Delsarte–Yudin bounds for 36 pure states on ℂP² with the double-Gaussian potential exp(−4r²) − 0.25 exp(−r²)

N = 36 pure states of a system with 3 levels act as classical particles. Unit vectors x and y have the distance r = √(1 − |⟨x,y⟩|²). The energy E sums exp(−4r²) − 0.25 exp(−r²) over all 630 pairs, and E₀ is its minimum. Particles may coincide.

Bounds are rounded outwards (lower ones down, upper ones up). Gaps and the slack on the trial come from the printed bounds, and shares of the slack are rounded so that they add up.

Write exp(−4r²) − 0.25 exp(−r²) as f(t), with t = |⟨x,y⟩|². The zonal polynomials of ℂP² are P₁ = (3t − 1)/2, P₂ = (10t² − 8t + 1)/3, P₃ = (35t³ − 45t² + 15t − 1)/4, P₄ = (126t⁴ − 224t³ + 126t² − 24t + 1)/5, P₅ = (462t⁵ − 1050t⁴ + 840t³ − 280t² + 35t − 1)/6, … By the addition theorem, each structure factor S_k = 1 + (1/18) Σ_pairs P_k(t) is a sum of squares. For h = Σ c_k P_k,
E = 648 c₀ − 18 h(1) + Σ_pairs (f − h) + 18 Σ_(k≥1) c_k S_k,
so E₀ ≥ 648 c₀ − 18 h(1) if h ≤ f and c₁, c₂, … ≥ 0. Numerically f = −0.0186 + 0.244 P₁ + 0.292 P₂ + 0.159 P₃ + 0.0562 P₄ + 0.0148 P₅ + 0.00311 P₆ + 0.000543 P₇ + (8.10×10⁻⁵) P₈ + … No coefficient with 1 ≤ k ≤ 20 is below −10⁻⁵.

Linear programs find h, and interval arithmetic proves h ≤ f. The dual optimum (uncertified) gives a particle w partners at each contact point t, and its first negative S_k shows the least degree worth trying next.
degree | t (w) with w ≥ 0.01 | f(t) | lower bound | next S_k ≤ −0.002 (k ≤ 20) | seconds
1 | 0.314 (35) | −0.062 | −38.8 | S₂ = −5.1 | 0.03
2 | 0 (10.8), 0.455 (24.2) | −0.074, −0.032 | −28.29 | S₃ = −2.9 | 0.04
3 | 0.123 (19.1), 0.544 (15.9) | −0.074, 0.003 | −24.577 | – | 0.04

The best of 300 descents has, numerically, the same distances around every particle. Its pairs lie at t = 0.059 (×18), 0.105 (×144), 0.126 (×72), 0.138 (×72), 0.202 (×36), 0.470 (×36), 0.527 (×144), 0.545 (×36), 0.597 (×72), where f = −0.07437, −0.07428, −0.07400, −0.07376, −0.07147, −0.02700, −0.004877, 0.003624, 0.03221 (at the unrounded t). Its S_k start 0, 0, 3.4×10⁻⁵, 0.18, 3.2, 0.32, 0.23, 1.4. Its verified energy gives −24.577 ≤ E₀ ≤ −24.469. Random positions average −11.70, so the correlation energy (the amount that the upper bound saves) is 12.77. Relative to the correlation energy, the gap is 112% at degree 1, 30% at 2 and 0.85% at 3.

A short certificate is exactly
h = −0.02359 + 0.2174 P₁ + 0.2342 P₂ + 0.0884 P₃,
with h ≤ f proved on 14 subintervals. It has h(1) = 0.51641 against f(1) = 0.75, so E₀ ≥ −24.582. Its slack on the trial is 0.113. From unrounded values, the S_k supply under 0.1% of that. The table shares out the rest, assigning the trial's pairs to the nearest local minimum of f − h.
t | P₁, P₂, P₃ | f | h | pairs | share of slack
0.122 | −0.317, 0.058, 0.056 | −0.07407 | −0.07407 | 342 | 33.3%
0.544 | 0.316, −0.131, −0.131 | 0.00293 | 0.00291 | 288 | 66.7%

The same h gives E₀ ≥ −0.011795N² − 0.258205N for every N.
N | lower | upper
34 | −22.414 | −22.220
35 | −23.487 | −23.313
36 | −24.582 | −24.469
37 | −25.701 | −25.482
38 | −26.844 | −26.542